Is there a gap in a qubit chain with the move 0101 ↔ 1001 ↔ 1010?

Each site of an infinite chain has the states |0⟩, |1⟩, and H = Σhᵢ, where hᵢ acts on 4 consecutive sites as P₁ + 2P₂, with orthogonal projectors on
P₁: |0101⟩ − 2|1001⟩ + |1010⟩
P₂: the span of |0100⟩, |1101⟩
Bound Δ, the infimum of the positive spectrum over all finite defects and domain walls between zero-energy states.

All bounds are rounded outwards (lower ones down, upper ones up). The percentage width comes from the printed bounds, as does the percentage after “at least”, which is rounded down.

The moves conserve the count N(1). Up to period 3, the repeating patterns on which no term acts are 0 and 1.

Upper bounds. H maps a finite defect in such patterns only to other shapes and positions of it, and any positive level among these is at least Δ (z is the Bloch phase per step, tried at ±1). A search of hundreds of defects for low levels gave these examples:
- …000 1 000… cannot move. On it H = 2.
- …111 00 111… and …111 010 111… form a closed class, which travels in steps of 1. On it 6H = [[4,−2−2z⁻¹], [−2−2z,14+z+z⁻¹]]. At z = 1 the lowest level is (5 − √13)/3 ≤ 0.4649.
- …000 10 111… reaches more than 1000 shapes. Keeping 3, 10, 40, 200, 1000 of them, always adding the narrowest neighbour (widths up to 4, 6, 7, 10, 12), and minimizing ⟨H²⟩/⟨H⟩, which ignores zero modes, gives Δ ≤ 0.202, 0.0473, 0.0435, 0.0435, 0.0435.

On 5 sites, h₁+h₂ splits the strings on which it acts into connected classes:
00100 (and 4 more with this spectrum): 2
00101 01001 01010 10010 10100: [[1,−2,1,0,0], [−2,16,−2,0,0], [1,−2,2,−2,1], [0,0,−2,4,−2], [0,0,1,−2,13]]/6, characteristic polynomial x(36x⁴ − 216x³ + 407x² − 248x + 36), eigenvalues 0, 0.209, 0.763, 2.26, 2.76
01011 10011 10101 11001 11010: [[1,−2,1,0,0], [−2,4,−2,0,0], [1,−2,2,−2,1], [0,0,−2,4,−2], [0,0,1,−2,13]]/6, characteristic polynomial x²(3x − 2)(12x² − 40x + 29), eigenvalues 0 (×2), 2/3, (10 − √13)/6, (10 + √13)/6

On 7 sites, h₁+h₂+h₃+h₄ has these classes:
0000100 (and 24 more with this spectrum): 2
the 9 strings connected to 0000101: eigenvalues 0.0455, 0.308, 2 (×2), 2.19, …
the 22 strings connected to 0001011: eigenvalues 0, 0.0371, 0.0512, 0.109, 0.242, …
the 23 strings connected to 0010111: eigenvalues 0 (×2), 0.00624, 0.155, 0.215, 0.527, …
the 9 strings connected to 0101111: eigenvalues 0 (×2), 0.495, 0.581, 0.698, 1.07, …
1101101: 4

Lower bounds. Let εₘ be the least nonzero level of m consecutive terms with open ends. Terms more than 3 apart commute, so their products are ≥ 0, and ‖h‖ ≤ 2. Squaring the block and adding its translates, as Knabe did, then gives Δ ≥ (mεₘ − 3² × 2)/(m − 3), which no length below makes positive. More flexibly, a semidefinite program makes Σᵢⱼhᵢhⱼ/(m − |i − j|) − γΣhᵢ/m + Y⊗1 − 1⊗Y ≥ 0 on the block, where Y acts on the excited states of m − 1 terms, within each class of strings that they connect. Over all translates Y cancels and only distant products are missing, so H² ≥ γH and Δ ≥ γ.
m | largest matrix | εₘ ≥ | in the class of | unknowns in Y | γ | seconds
4 | 23 | 0.00623 | 0010111 | 110 | fails (≈ −0.96) | 0.07
5 | 48 | 0.00624 | 00101111 | 561 | fails (≈ −0.036) | 0.3
6 | 91 | 0.00624 | 001011111 | 2540 | 0.0403 | 5
7 | 194 | 0.00624 | 0010111111 | – | not run | 0.1

What mattered at m = 6. Each version of that inequality is limited by a worst block state (uncertified), whose products at distance 0, 1, … add up to about the best γ, in units of its energy. With Y = 0 it has 49, 2, 3, 46, <1, ≈0% of its energy on successive terms, whereas Y forces equal shares.
version | % of its energy in the leading parts of h | products by distance | γ
Y = 0 | P₁: 65, P₂: 35 | 1.351, −0.071, −0.082, −2.292, 0.004, ≈0 | none
no products beyond distance 3 | P₁: 70, P₂: 30 | 1.301, −0.683, 0.055, −0.863 | none
full | P₁: 82, P₂: 18 | 1.1837, −0.9865, −0.0428, −0.1457, 0.0155, 0.0161 | 0.0403

So 0.0403 ≤ Δ ≤ 0.0435, a width of 7.4% of the upper bound. The level ε₇ ≤ 0.00625, with 35, 10, 37, 18, ≈0, ≈0, ≈0% of its energy on successive terms, lies at least 84% below Δ: the ends put it inside the bulk gap.